A particle in a polyomino of 21 squares

· · · A B · · · ·
· · · C D E F G ·
H I J K L M N O P
· Q R S T U · · ·

A to U are unit squares. Bound the lowest eigenvalue λ of the continuum −∇² in the lettered region, with ψ = 0 on its walls. Then bound the probabilities of some well-occupied squares.

Bounds, including those on probabilities, are rounded outwards (lower ones down, upper ones up). Gaps and the probabilities' ranges come from the printed bounds.

Enlarging the region lowers λ, so the enclosing 9×4 box gives λ ≥ π²(1/81 + 1/16) ≥ 0.7386. Rounding it into a disc of the same area 21 also lowers it (Faber–Krahn), so λ ≥ 2.4048²π/21 ≥ 0.8651. Along a wall-to-wall chord of length ℓ, the kinetic energy is at least π²/ℓ² per unit probability. Summed over the axis-parallel chords through a point, 1/ℓ² is 1/81 + 1/16 = 97/1296 in K and L; 1/25 + 1/16 = 41/400 in C, D, S and T; 1/81 + 1/9 = 10/81 in M; 1/25 + 1/9 = 34/225 in E and U; 1/81 + 1/4 = 85/324 in I, J, N and O; 1/25 + 1/4 = 29/100 in F, G, Q and R; and no less in A, B, H and P. So λ ≥ 97π²/1296 ≥ 0.7386.

The inscribed 3×3 rectangle CDEKLMSTU gives λ ≤ 2π²/9 ≤ 2.194. A better trial state mixes the normalized ground states of four rectangles, each extended by zero: u₁ on CDEKLMSTU (3×3, level 2.194), u₂ on CDEFGKLMNO (5×2, level 2.863), u₃ on IJKLMQRSTU (5×2, level 2.863) and u₄ on ABCDKLST (2×4, level 3.085). Where they overlap, (∫uᵢuⱼ, ∫∇uᵢ·∇uⱼ) is (0.593, 0.886) for u₁u₂ and u₁u₃; (0.722, 1.24) for u₁u₄; (0.155, −0.398) for u₂u₃; (0.386, 0.392) for u₂u₄; (0.442, 0.448) for u₃u₄. These are rounded to the safe side, and ψ = 10u₁ + 9u₂ + 10u₃ + 5u₄ has ∫ψ² ≥ 710.38 and ∫|∇ψ|² ≤ 1283.848, so λ ≤ 1.808.

Hersch's method gives each shared edge its own number p, and adds p∫ψ² over that edge to the energy on one side and −p∫ψ² on the other, which changes nothing in total. Each square then separates into intervals with these Robin coefficients at their ends (∞ at walls), and λ is at least the lowest square's level. The table gives each interval's two coefficients and its ground state, with rounded constants and coordinates measured within the square, and adds up the exact levels, each rounded down.

square | x ends: ground state | y ends: ground state | level ≥
A | (∞, −0.54): sin(1.12x) | (−0.92, ∞): sin(0.486(1−y)) | 1.259 + 0.236 = 1.495
B | (0.54, ∞): sin(1.85(1−x)) | (−1.58, ∞): sinh(1.40(1−y)) | 3.438 − 1.956 = 1.482
C | (∞, −0.36): sin(1.30x) | (−0.6, 0.92): sinh(0.458(1−y) + 0.55) | 1.692 − 0.210 = 1.482
D | (0.36, 0.64): cos(0.953x − 0.36) | (−0.29, 1.58): sin(0.758(1−y) + 0.45) | 0.907 + 0.574 = 1.481
E | (−0.64, 0.71): sinh(0.613(1−x) + 1.3) | (−0.29, ∞): sin(1.36(1−y)) | −0.376 + 1.851 = 1.475
F | (−0.71, 1.26): sinh(0.540(1−x) + 0.46) | (−0.32, ∞): sin(1.34(1−y)) | −0.293 + 1.783 = 1.490
G | (−1.26, ∞): sinh(0.907(1−x)) | (−0.08, ∞): sin(1.52(1−y)) | −0.822 + 2.304 = 1.482
H | (∞, −2.91): sinh(2.89x) | (∞, ∞): sin(πy) | −8.365 + 9.869 = 1.504
I | (2.91, −1.18): sinh(1.05x + 0.38) | (0.07, ∞): sin(1.61(1−y)) | −1.108 + 2.605 = 1.497
J | (1.18, −1.29): cosh(1.30x + 1.5) | (0.38, ∞): sin(1.78(1−y)) | −1.689 + 3.171 = 1.482
K | (1.29, −0.31): sin(0.659x + 0.47) | (0.55, 0.6): cos(1.02y − 0.49) | 0.434 + 1.047 = 1.481
L | (0.31, 0.34): cos(0.785x − 0.38) | (0.67, 0.29): cos(0.928y − 0.63) | 0.616 + 0.861 = 1.477
M | (−0.34, 1.25): sin(0.608(1−x) + 0.45) | (1.07, 0.29): cos(1.06y − 0.79) | 0.369 + 1.120 = 1.489
N | (−1.25, 1.19): cosh(1.26(1−x) + 1.8) | (∞, 0.32): sin(1.75y) | −1.577 + 3.067 = 1.490
O | (−1.19, 2.91): sinh(1.07(1−x) + 0.38) | (∞, 0.08): sin(1.62y) | −1.137 + 2.624 = 1.487
P | (−2.91, ∞): sinh(2.89(1−x)) | (∞, ∞): sin(πy) | −8.365 + 9.869 = 1.504
Q | (∞, −1.26): sinh(0.907x) | (∞, −0.07): sin(1.52y) | −0.822 + 2.325 = 1.503
R | (1.26, −0.64): sinh(0.393x + 0.32) | (∞, −0.38): sin(1.28y) | −0.155 + 1.645 = 1.490
S | (0.64, −0.22): cos(0.494x − 0.91) | (∞, −0.55): sin(1.11y) | 0.244 + 1.234 = 1.478
T | (0.22, 0.36): cos(0.741x − 0.29) | (∞, −0.67): sin(0.963y) | 0.548 + 0.927 = 1.475
U | (−0.36, ∞): sin(1.30(1−x)) | (∞, −1.07): sinh(0.461y) | 1.692 − 0.213 = 1.479

Hence λ ≥ 1.475, set by E and T. Subdividing tightens this. Each row below uses the optimal p on its grid for the lower bound, and Rayleigh–Ritz with piecewise biquadratic functions for the upper one. Graded parts grow as 1:3:5:… from both ends.

parts per side | numbers p | functions | lower | upper | gap/upper | time
1 | 29 | 59 | 1.481 | 1.596 | 7.2% | 9 ms
2 equal | 142 | 285 | 1.525 | 1.584 | 3.7% | 20 ms
4 equal | 620 | 1241 | 1.551 | 1.579 | 1.8% | 70 ms
8 equal | 2584 | 5169 | 1.565 | 1.577 | 0.76% | 0.3 s
8 graded | 2584 | 5169 | 1.5696 | 1.5761 | 0.41% | 0.4 s
16 graded | 10544 | 21089 | 1.5740 | 1.5759 | 0.12% | 1.6 s

The certificate's 1.475 closes 86% of the gap between Faber–Krahn's 0.8651 and the upper bound 1.5759.

Add a potential ±v where the ground state has probability P. As a trial state it gives λ(±v) ≤ λ ± vP, so with λ ≤ 1.5759, Hersch's lower bounds on λ(+v) and λ(−v) confine P.

place | v | λ(+v) ≥ | λ(−v) ≥ | proved range of P | best trial state
L | 0.5 | 1.6944 | 1.4400 | 23.7% to 27.2% | 25.5%
D | 0.5 | 1.6384 | 1.4969 | 12.5% to 15.8% | 14.1%
K | 0.5 | 1.6348 | 1.4997 | 11.7% to 15.3% | 13.5%
M | 0.5 | 1.6303 | 1.5043 | 10.8% to 14.4% | 12.5%